When does the tail 1/r⁴ − 1/r¹² outside a hard core first bind in the s wave? Pointwise and averaged bounds

Take H = −∇² − g v(r) (ħ = 1, mass ½) in the continuum in three dimensions, with v(r) = 1/r⁴ − 1/r¹² outside a hard core at r = 1, where the wavefunction vanishes. Bound states with ℓ = 0 appear at g = g₁, g₂, …. Write the radial function at zero energy as f/r, and bound g₁ by iterating from f₀ = 1. Compare the start 1 − 1/r⁴, and the case of ℓ = 1.

Bounds are rounded outwards (lower ones down, upper ones up), and Temple's parameter ρ is rounded down. Errors and gaps come from the printed numbers.

Let h = Gf be the bounded solution of −h″ = v f with h(1) = 0. G has a positive kernel and eigenvalues 1/gⱼ, so g₁ lies between the extremes of f/Gf for any positive f (Collatz–Wielandt). Put fₙ₊₁ = Gfₙ.

v f₀ = 1/r⁴ − 1/r¹²
f₁ = 26/165 − 1/(6r²) + 1/(110r¹⁰)
f₀/f₁ has its minimum 1/(26/165) = 165/26 ≈ 6.3462 at r = ∞, and diverges at r = 1. Indeed f₀ − (165/26)f₁ = z²(55 − 3z⁸)/52 ≥ 0, with z = 1/r.
v f₁ = 26/(165r⁴) − 1/(6r⁶) − 26/(165r¹²) + 29/(165r¹⁴) − 1/(110r²²)
f₂ = 14536/825825 − 13/(495r²) + 1/(120r⁴) + 13/(9075r¹⁰) − 29/(25740r¹²) + 1/(46200r²⁰)
f₁/f₂ has its minimum (26/165)/(14536/825825) = 65065/7268 ≈ 8.9523 at r = ∞, and has its maximum, from the slopes, (8/33)/(8896/495495) = 15015/1112 ≈ 13.503 at r = 1. Indeed f₁ − (65065/7268)f₂ = z²(1 − z²)(179080 − 16115z² − 16115z⁴ − 16115z⁶ − 25883z⁸ + 507z¹⁰ + 507z¹² + 507z¹⁴ + 507z¹⁶)/2616480 ≥ 0, with z = 1/r. Then f₃ and f₄ are found in the same way, but not written out.

G is symmetric, so aᵢ₊ⱼ = ∫₁^∞ v fᵢ fⱼ dr depends only on i + j, and each aₖ/aₖ₊₁ is a Rayleigh quotient above g₁.
a₀ = 1/3 − 1/11 = 8/33 ≈ 0.2424242
a₁ = 26/495 − 1/30 − 26/1815 + 29/2145 − 1/2310 = 8896/495495 ≈ 0.01795376, a₀/a₁ = 15015/1112 ≈ 13.50270
a₂ ≈ 0.0016857944, a₁/a₂ = 16352655/1535456 ≈ 10.65003
a₃ ≈ 0.00016404015, a₂/a₃ ≈ 10.27672
a₄ ≈ 0.000016079602, a₃/a₄ ≈ 10.20175

Temple's inequality needs a number ρ ≤ g₂. Here Tr G = ∫₁^∞ r v (1 − 1/r) dr = 26/165 ≈ 0.15758, so g₁ ≤ a₁/a₂ ≤ 10.66 gives g₂ ≥ 1/(26/165 − 1/10.66) ≥ 15.6. With ρ = 15.6, g₁ ≥ (ρaₖ₊₁ − aₖ)/(ρaₖ₊₂ − aₖ₊₁) if the numerator is positive, and k = 0 gives about 0.0376545/0.00834463. The row for fₙ gives the extremes of fₙ₋₁/fₙ, and then Temple's lower and Rayleigh's upper bound from the unrounded moments up to a₂ₙ, each pair with its relative gap.

iterate | least ratio | greatest | gap/g₁ | Temple | Rayleigh | gap/g₁
f₁ | 6.3 | none | open | 4.5 | 10.66 | 61%
f₂ | 8.9 | 13.6 | 46% | 10.06 | 10.202 | 1.4%
f₃ | 9.83 | 10.66 | 8.2% | 10.1735 | 10.1810 | 0.074%
f₄ | 10.088 | 10.277 | 1.9% | 10.17939 | 10.179818 | 0.0042%

A validated node count gives 10.1797465 < g₁ < 10.1797466, and g₂ ≈ 42.39. Measured from the middle of that interval, the last step divided the least ratio's error by 3.8 and Rayleigh's by 18. Knowing g₂ ≥ 42.3 would raise Temple's bound at f₂ to 10.1779, and cut its error from 1.2% to 0.018%.

Starting instead from f₀ = 1 − 1/r⁴:
v f₀ = 1/r⁴ − 1/r⁸ − 1/r¹² + 1/r¹⁶
f₁ = 32/231 − 1/(6r²) + 1/(42r⁶) + 1/(110r¹⁰) − 1/(210r¹⁴)
f₀/f₁ has its minimum 1/(32/231) = 231/32 = 7.21875 at r = ∞, and has its maximum, from the slopes, 4/(64/385) = 385/16 = 24.0625 at r = 1. Indeed f₀ − (231/32)f₁ = z²(1 − z²)(385 + 65z² + 10z⁴ + 10z⁶ − 11z⁸ − 11z¹⁰)/320 ≥ 0, with z = 1/r. Then f₂ is found in the same way, but not written out.
a₀ = 1/3 − 2/7 + 2/15 − 1/19 = 256/1995 ≈ 0.1283208
a₁ ≈ 0.01184525, a₀/a₁ = 93953475/8672816 ≈ 10.83310
a₂ ≈ 0.001147613, a₁/a₂ ≈ 10.32164
So a₁/a₂ gives g₁ ≤ 10.33, an error of 1.5% instead of 4.7%, and f₁/f₂ lies between 9.33 and 11.5, a gap of 21% instead of 46%.

For ℓ = 1, the radial function is f/r², −h″ + 2h′/r = v f with h(1) = 0, and aᵢ₊ⱼ = ∫₁^∞ v fᵢ fⱼ dr/r². From f₀ = 1:
v f₀ = 1/r⁴ − 1/r¹²
f₁ = 6/65 − 1/(10r²) + 1/(130r¹⁰)
f₀/f₁ has its minimum 1/(6/65) = 65/6 ≈ 10.833 at r = ∞, and diverges at r = 1. Indeed f₀ − (65/6)f₁ = z²(13 − z⁸)/12 ≥ 0, with z = 1/r.
v f₁ = 6/(65r⁴) − 1/(10r⁶) − 6/(65r¹²) + 7/(65r¹⁴) − 1/(130r²²)
f₂ = 6772/1224405 − 3/(325r²) + 1/(280r⁴) + 3/(4225r¹⁰) − 7/(11700r¹²) + 1/(59800r²⁰)
f₁/f₂ has its minimum (6/65)/(6772/1224405) = 56511/3386 ≈ 16.690 at r = ∞, and has its maximum, from the slopes, (8/65)/(320/81627) = 6279/200 = 31.395 at r = 1. Indeed f₁ − (56511/3386)f₂ = z²(1 − z²)(36608 − 3757z² − 3757z⁴ − 3757z⁶ − 6573z⁸ + 189z¹⁰ + 189z¹² + 189z¹⁴ + 189z¹⁶)/677200 ≥ 0, with z = 1/r.
a₀ = 1/5 − 1/13 = 8/65 ≈ 0.1230769
a₁ = 6/325 − 1/70 − 6/845 + 7/975 − 1/2990 = 320/81627 ≈ 0.003920271, a₀/a₁ = 6279/200 = 31.395
a₂ ≈ 0.00016952998, a₁/a₂ = 22790625/985568 ≈ 23.12436
a₃ ≈ 7.7793802×10⁻⁶, a₂/a₃ ≈ 21.79222
a₄ ≈ 3.6270917×10⁻⁷, a₃/a₄ ≈ 21.44798
Tr G² = 15556/6122025 ≈ 0.0025410 and g₁ ≤ a₁/a₂ ≤ 23.13 allow ρ = 38.5. Temple's quotient at f₂ is about 0.000129976/(6.18492×10⁻⁶), so the moments give 21.01 ≤ g₁ ≤ 21.45, while f₁/f₂ lies between 16.6 and 31.4. These gaps are 2.1% and 69% of the node count's g₁ ≈ 21.30.